Density-matrix conditions for a nine-site piece of the triangular lattice in the attractive Hubbard model

The sites, with one orbital each, lie on a triangular grid:

 1   2       3   4
   5   6   7   8
         9

The 13 nearest-neighbour bonds are 1–2, 3–4, 5–6–7–8, 1–5, 2–5, 2–6, 3–7, 3–8, 4–8, 6–9 and 7–9. The Hamiltonian is H = −t Σ hᵢⱼ + U Σ nᵢ↑nᵢ↓, where hᵢⱼ = Σσ (c†ᵢσ cⱼσ + h.c.) hops along a bond. Here t = −1 and U = −2, so energies are in units of |t|.

We bound E₀, the lowest energy of this finite lattice model with nine electrons and any spin, by minimizing ⟨H⟩ under conditions that every two-electron density matrix obeys. The dual solutions are verified in interval arithmetic.

Bounds are rounded outwards (lower ones down, upper ones up, after a tiny safety margin that can shift even round values). Gaps, gains and their percentages come from the printed numbers.

The one-electron levels are −2, −1.636, −1 (twice), −0.652, −0.414, 1.222, 2.414 and 3.066, so nine free electrons leave an open shell, with one in the orbital at −0.652. The best determinant found gives E₀ ≤ −16.833 and a Lanczos vector of spin 1/2 over 15,876 determinants gives E₀ ≤ −17.206, a correlation energy of 0.373.

Averaged over spin rotations and the eight permutations of the sites that preserve H, the one- and two-electron density matrices have 442 distinct entries, which fix ⟨H⟩ and are tied by ⟨Σnᵢ⟩ = 9 and ⟨c†c(Σnᵢ − 9)⟩ = 0. Condition D asks for ⟨A†A⟩ ≥ 0 for every combination A of products cc, which gives blocks of 45 singlet and 36 triplet pairs. Alone, it lets all 36 electron pairs take the ground state of two electrons with the one-body terms divided by 8. That energy is at least −2.0877 for a singlet and −0.4546 for a triplet, so E₀ ≥ 36×(−2.0877) = −75.1572. This puts 3.68 electrons in one orbital.

Q does the same for c†c†, and G for c†c less a constant, with 81 charge and 81 spin operators. T1 and T2 ask for ⟨A†A + AA†⟩ ≥ 0 with A made of ccc or of c†cc, in which three-electron terms cancel; T2 has 729 spin-½ and 324 spin-3/2 operators. Symmetry splits the blocks further.

conditions | largest block | seconds | E₀ ≥ | gap/correlation energy
DQ | 18 | 0.1 | −72.001 | 14690%
DG | 27 | 0.4 | −17.741 | 143%
DQG | 27 | 0.7 | −17.673 | 125%
DQG + T1 | 70 | 2.0 | −17.571 | 98%
DQG + T2 terms within a bond | 28 | 0.6 | −17.673 | 125%
DQG + T2 terms on any two sites | 73 | 1.1 | −17.652 | 120%
DQG + T1 + T2 | 214 | 16 | −17.495 | 77%
DQG at Sᶻ = ½, without the spin average | 53 | 4.3 | −17.334 | 34%

The optima found violate the missing conditions by these lowest eigenvalues, for A with a unit vector of coefficients over distinct products of spin orbitals.

optimum | Q (singlet, triplet) | G (charge, spin) | T1 (spin ½, 3/2) | T2 (spin ½, 3/2)
D | −2.1, −2.1 | −11, −13 | −2.5, −2.4 | −13, −13
DQ | imposed | −0.34, −3.5 | −0.50, −0.50 | −3.5, −3.5
DG | −0.11, −0.038 | imposed | −0.11, −0.053 | −0.13, −0.081
DQG | imposed | imposed | −0.044, −0.045 | −0.028, −0.019
DQG + T1 | imposed | imposed | imposed | −0.011, −0.011

A most violated T2 operator at the DQG optimum has 2%, 43% and 55% of its weight on one, two and three sites. Of the 0.178 that T1 and T2 gain together, T1 alone brings 57% and T2 within bonds 0%. Taking one block out of DQG lowers its unrounded bound by 54.327 for G's spin block, 0.063 for D's singlets, 0.014 for Q's triplets, 0.014 for G's charge block, 0.011 for D's triplets and 0.010 for Q's singlets. Some of the uncertified optimal moments compare with the symmetry-averaged trial state's as follows.

moment | DQ | DQG | all five | trial state
⟨n₁⟩ | 1.000 | 0.581 | 0.649 | 0.441
⟨n₂⟩ | 1.000 | 1.288 | 1.236 | 1.335
⟨n₆⟩ | 1.000 | 0.976 | 0.986 | 0.943
⟨n₉⟩ | 1.000 | 0.734 | 0.786 | 0.893
⟨n₁↑n₁↓⟩ | 4.000 | 0.197 | 0.224 | 0.079
⟨n₂↑n₂↓⟩ | 4.000 | 0.492 | 0.468 | 0.492
⟨n₆↑n₆↓⟩ | 4.000 | 0.327 | 0.323 | 0.268
⟨n₉↑n₉↓⟩ | 4.000 | 0.256 | 0.273 | 0.223
⟨h₁₂⟩ | 0.000 | −0.734 | −0.766 | −0.701
⟨h₂₅⟩ | 0.000 | −1.176 | −1.090 | −1.248
⟨h₂₆⟩ | 0.000 | −0.888 | −0.849 | −0.921
⟨h₆₇⟩ | 0.000 | −0.623 | −0.642 | −0.464
⟨h₆₉⟩ | 0.000 | −0.834 | −0.868 | −0.993
⟨S₁·S₂⟩ | 0.000 | −0.049 | −0.055 | −0.041
⟨S₂·S₅⟩ | 0.000 | −0.097 | −0.095 | −0.113
⟨S₂·S₆⟩ | 0.000 | −0.060 | −0.058 | −0.066
⟨S₆·S₇⟩ | 0.000 | −0.028 | −0.036 | −0.021
natural occupation 4 | 1.000 | 1.876 | 1.781 | 1.944
natural occupation 5 | 1.000 | 0.801 | 0.938 | 1.011
natural occupation 6 | 1.000 | 0.465 | 0.580 | 0.083

As U varies, the first three rungs give these lower bounds.

U | best determinant | trial spin | E₀ ≤ | DQ | DG | DQG | last gap/correlation energy
−4 | −22.247 | 1/2 | −23.402 | −144.001 | −24.683 | −24.636 | 107%
1 | −9.566 | 1/2 | −9.676 | −10.065 | −9.804 | −9.733 | 52%
2 | −7.473 | 1/2 | −7.782 | −9.007 | −8.351 | −8.172 | 126%
4 | −4.543 | 1/2 | −5.380 | −7.743 | −6.375 | −6.189 | 97%
8 | −2.449 | 1/2 | −3.216 | −6.261 | −4.172 | −4.004 | 103%
16 | −1.244 | 1/2 | −1.720 | −4.680 | −2.373 | −2.252 | 112%